Weighted clusters for the spin-1 Heisenberg model on the breathing kagome lattice, J = (−0.8, 1)

Spins 1 sit on the infinite breathing kagome lattice. Its 2D cell has three sites (A1 to A3), and A2(1,−1) is A2 shifted by (1,−1) cells. Each cell's six bonds form two symmetry classes:
class 1, J₁ = −0.8: A1–A2, A1–A3, A2–A3 (making triangles)
class 2, J₂ = 1: A1–A2(1,−1), A1–A3(0,−1), A2–A3(−1,0) (making triangles)
H = Σ J Sᵢ·Sⱼ counts each bond once, with ħ = 1. Bound the ground-state energy per site, e.

Bounds are rounded outwards (lower ones down, upper ones up), and a tiny safety margin can shift even round values. Gaps and percentages come from the printed numbers.

Let c₁, c₂ be the means of ⟨S·S⟩ over each class. Then e = −0.8 c₁ + c₂. Adding angular momenta shows −c₁ ≥ −1 on a bond and 3c₂ ≥ −3 on a triangle (A1, A3(0,−1), A2(1,−1)). Multiplying by 0.8 and 1/3 and summing gives e ≥ −1.8000.

Any state bounds e from above. These repeat a unit along the given cell vectors, perhaps with commuting or disjoint gates on top, so that interval arithmetic can evaluate them on the infinite lattice.
optimized unit | repeated by | e ≤
nine unentangled spins | (1,1) (1,−2) | −1.3 + 10⁻⁶
nine spins with 18 commuting gates exp(−iθSᶻSᶻ), one a bond, in local axes | (1,1) (1,−2) | −1.4069
two 9-site clusters | (3,−3) (1,1) | −1.4194
two 9-site clusters joined by five 3-site gates | (3,−3) (1,1) | −1.4198

For Anderson's cluster bound, spread one cell's total couplings, −2.4 for c₁ and 3 for c₂, over the matching terms in a cluster, to make an operator W. Averaged over its symmetry copies, ⟨W⟩ = 3e in the ground state, so e ≥ λ/3 for its lowest eigenvalue λ. The weights can be tuned, and other terms added with weights that cancel over equivalent places, since neither changes that average. These are five of 35 clusters tried with tuned weights, each the best trade-off of bound and simplicity in its size range, except III, picked as a weaker contrast:
I, A1 with its four neighbours: A1, A2, A3, A3(0,−1), A2(1,−1)
II, a class-2 triangle with three of its six neighbours: A1, A3(0,−1), A2(1,−1), A2, A3, A1(0,−1)
III, a hexagon: A1, A2, A3(−1,0), A1(−1,0), A2(0,−1), A3(0,−1)
IV, a class-2 triangle with five of its six neighbours: A1, A3(0,−1), A2(1,−1), A2, A3, A1(0,−1), A2(0,−1), A1(1,−1)
V, a class-2 triangle with its six neighbours: A1, A3(0,−1), A2(1,−1), A2, A3, A1(0,−1), A2(0,−1), A1(1,−1), A3(1,−1)

The table has certified lower bounds on e, with the number of free weights in brackets. The gap is from a row's best bound to the best trial state's energy, relative to that energy's magnitude, 1.4198.
cluster | sites | bonds by class | equal weights | tuned weights | added pair terms | added four-site terms | gap | seconds
I | 5 | 3+3 | −1.6375 | −1.5949 (2) | −1.5365 (4) | none free | 8.2% | 0.1
II | 6 | 4+3 | −1.5952 | −1.5637 (5) | −1.5363 (18) | −1.5342 (30) | 8.1% | 0.5
III | 6 | 3+3 | −2.2622 | none free | none free | none free | 59% | <0.1
IV | 8 | 7+3 | −1.5676 | −1.5341 (8) | −1.5291 (42) | −1.5288 (180) | 7.7% | 45
V | 9 | 9+3 | −1.5674 | −1.5290 (1) | −1.5288 (2) | not run | 7.7% | 2
On IV, tuned weights close 23% of the gap from −1.5676, added pair terms 3.4% and added four-site terms 0.20%. The 5 sites of I beat the 6 of III by 0.7257.

Number the sites of IV from 1 to 8. Each row's terms share its weight evenly.
for | terms | equal weight | mean in a ground state of that W | tuned weight
c₁ | 1–4 | −12/35 | 0.878 | −0.641
c₁ | 1–5 | −12/35 | 0.878 | −0.641
c₁ | 2–6 | −12/35 | 0.878 | −0.641
c₁ | 2–7 | −12/35 | 0.878 | −0.641
c₁ | 3–8 | −12/35 | 0.862 | −0.373
c₁ | 4–5 | −12/35 | 1.000 | 0.269
c₁ | 6–7 | −12/35 | 1.000 | 0.268
c₂ | 1–2 | 1 | −0.922 | 0.989
c₂ | 1–3 | 1 | −0.798 | 1.005
c₂ | 2–3 | 1 | −0.798 | 1.006
Equal weights let c₂ be −0.922 on 1–2 but −0.798 on the equivalent 2–3. Tuning gives these two terms the weights 0.99 and 1.0, and both means become −0.788 in a mixture of the tuned W's lowest states. For total Sᶻ = 0, 1, 2, 3, 4, W's lowest levels are −4.6022, −4.6021, −4.5478, −4.4062, −4.2194, and no other sector goes below the least of them. With these rounded weights, interval Cholesky factorization proves W ≥ −4.6022, so e ≥ −1.5341.

The best lower bound is the table's entry for IV with added four-site terms, whose certificate isn't printed. So −1.5288 ≤ e ≤ −1.4198, which is 0.1198 to 0.2288 below the unentangled state's −1.3. Diagonalizing 9 sites with periods (1,1) (1,−2) gives an uncertified −1.5273.
uncertified mean | optimum of cluster IV | best trial state | difference × coefficient in e
c₁ | 0.9369 | 0.8998 | 0.0297
c₂ | −0.7792 | −0.7000 | 0.0792
The last column adds up to 0.1089, which differs from cluster IV's gap of 0.1090 owing to rounding.

Retuning cluster IV, without added terms, at other values of J₁ gives these bounds, beside its uncertified means:
J₁ | e ≥ | c₁ | c₂
−1.4 | −2.1092 | 0.97 | −0.74
−1.2 | −1.9150 | 0.97 | −0.76
−1 | −1.7229 | 0.95 | −0.77
−0.6 | −1.3515 | 0.89 | −0.82
−0.4 | −1.1830 | 0.78 | −0.87
0 | −1.0001 | 0.00 | −1.00
Used as a trial state at another J₁, the original ground state has energy e + (c₁)(J₁ + 0.8), which can't be below that row's bound. Since e ≤ −1.4198, J₁ = −0.4 gives c₁ ≥ (−1.1830 + 1.4198)/0.4 ≥ 0.592.